The order of the low levels of BH₂⁵⁺ (equilateral triangle, R = 1 bohr)

Two electrons move in the continuum around fixed nuclei: B, H(1) and H(2) form an equilateral triangle of side R, where R = 1. In atomic units Ĥ = h₁ + h₂ + 1/r₁₂, with h = −∇²/2 − 5/r_B − 1/r_H(1) − 1/r_H(2). Energies omit the nuclear repulsion, 1/1 + 2·5/1 = 11. The point group is C2v, with B at (0, 0, 0.25), H(1) at (0, 0.50, −0.62) and H(2) at (0, −0.50, −0.62). Levels are numbered 1¹A₁, 2¹A₁, … in each sector. How much of their order can be proved?

Bounds are rounded outwards (lower ones down, upper ones up). Gaps come from the printed numbers.

The states of h below −2 are counted by the eigenvalues above 1 of its Birman–Schwinger kernel. Expanding that in 1518 Sturmians, with a bound on the rest, shows that eigenvalue number 15 is at most 0.903, so there are only 14: 7×a₁ + 3×b₂ + 3×b₁ + a₂. Gaussian orbitals |i⟩ approximate those, and 7×a₁ + 4×b₂ + 3×b₁ + a₂ more allow for correlation. Bounds on their residuals prove h ≥ Σ eᵢ|i⟩⟨i| − 2(1 − P), where P projects on all 29. These are the main ones used below, with their radius about the centre of charge, their mean inverse distance from each kind of centre (which shows where they sit) and their e:

orbital | √⟨r²⟩ | ⟨1/r_B⟩ | ⟨1/r_H(1)⟩ | e
1a₁ | 0.419 | 4.99 | 1.01 | −14.512
2a₁ | 0.895 | 1.37 | 1.54 | −5.900
1b₂ | 0.978 | 1.31 | 1.10 | −5.064
1b₁ | 0.994 | 1.34 | 0.88 | −4.799
3a₁ | 1.3 | 1.34 | 0.66 | −4.395
2b₂ | 1.5 | 0.84 | 0.95 | −2.938
4a₁ | 1.6 | 0.84 | 0.87 | −2.882

Without repulsion a configuration has its bare energy, the sum of its e. A state with an electron outside P is only known to lie above −14.512 − 2 = −16.512, a ceiling on every bound from these orbitals. Bazley's projection restores part of the repulsion: by Cauchy–Schwarz, 1/r₁₂ is at least the operator that is (Q r₁₂ Q)⁻¹ on a set Q of configurations and 0 elsewhere, so that replacement lowers every level. Here Q holds all 841 products, and the true Ĥ in the same space gives upper bounds (15 s). Each gap is relative to the level's distance below the one-electron ion at −14.512.

level | leading configuration (uncertified) | its bare energy | lower | upper | gap
1¹A₁ | (1a₁)² 98% | −14.512 − 14.512 = −29.024 | −26.261 | −26.053 | 1.8%
1³A₁ | 1a₁ 2a₁ 98% | −14.512 − 5.900 = −20.412 | −19.330 | −19.320 | 0.21%
2¹A₁ | 1a₁ 2a₁ 97% | −14.512 − 5.900 = −20.412 | −19.171 | −19.126 | 0.98%
1³B₂ | 1a₁ 1b₂ 98% | −14.512 − 5.064 = −19.576 | −18.457 | −18.446 | 0.28%
1¹B₂ | 1a₁ 1b₂ 96% | −14.512 − 5.064 = −19.576 | −18.353 | −18.321 | 0.84%
1³B₁ | 1a₁ 1b₁ 97% | −14.512 − 4.799 = −19.311 | −18.181 | −18.167 | 0.38%
1¹B₁ | 1a₁ 1b₁ 95% | −14.512 − 4.799 = −19.311 | −18.071 | −18.035 | 1.0%
2³A₁ | 1a₁ 3a₁ 97% | −14.512 − 4.395 = −18.907 | −17.895 | −17.885 | 0.30%
3¹A₁ | 1a₁ 3a₁ 95% | −14.512 − 4.395 = −18.907 | −17.764 | −17.726 | 1.2%
2³B₂ | 1a₁ 2b₂ 98% | −14.512 − 2.938 = −17.450 | −16.692 | −16.653 | 1.8%
3³A₁ | 1a₁ 4a₁ 90% | −14.512 − 2.882 = −17.394 | −16.691 | −16.660 | 1.4%
2¹B₂ | 1a₁ 2b₂ 96% | −14.512 − 2.938 = −17.450 | −16.673 | −16.625 | 2.3%
4¹A₁ | 1a₁ 4a₁ 94% | −14.512 − 2.882 = −17.394 | −16.642 | −16.590 | 2.5%

The same calculation puts every other level at −16.512 or above, so exactly 7·1 + 6·3 = 25 states lie lower, counting each level's spin and spatial degeneracy. The proved order is 1¹A₁ < 1³A₁ < 2¹A₁ < 1³B₂ < 1¹B₂ < 1³B₁ < 1¹B₁ < 2³A₁ < 3¹A₁ < {2³B₂, 3³A₁, 2¹B₂, 4¹A₁}, with chains of overlapping enclosures in braces. Within braces, 2³B₂ and 3³A₁ lie below 4¹A₁.

Separate Temple–Lehmann bounds with correlated Gaussians narrow 1¹A₁ to [−26.0619541, −26.0619351], 1³A₁ to [−19.321422, −19.321253] and 1³B₂ to [−18.447415, −18.447210].

Where one configuration makes up at least half of both a triplet and a singlet of the same symmetry, the best of these enclosures test Hund's rule. The means are those of the pure configuration in each spin:

configuration | levels | ⟨r₁₂⟩ | ⟨1/r₁₂⟩ | singlet − triplet | lower level
1a₁ 2a₁ | 1³A₁, 2¹A₁ | 1.03, 0.981 | 1.13, 1.37 | [0.150253, 0.195422] | triplet
1a₁ 1b₂ | 1³B₂, 1¹B₂ | 1.01, 0.947 | 1.18, 1.37 | [0.094210, 0.126415] | triplet
1a₁ 1b₁ | 1³B₁, 1¹B₁ | 0.998, 0.936 | 1.20, 1.40 | [0.096, 0.146] | triplet
1a₁ 3a₁ | 2³A₁, 3¹A₁ | 1.12, 1.08 | 1.07, 1.29 | [0.121, 0.169] | triplet
1a₁ 2b₂ | 2³B₂, 2¹B₂ | 1.48, 1.47 | 0.814, 0.853 | [−0.020, 0.067] | undecided
1a₁ 4a₁ | 3³A₁, 4¹A₁ | 1.64, 1.62 | 0.771, 0.845 | [0.018, 0.101] | triplet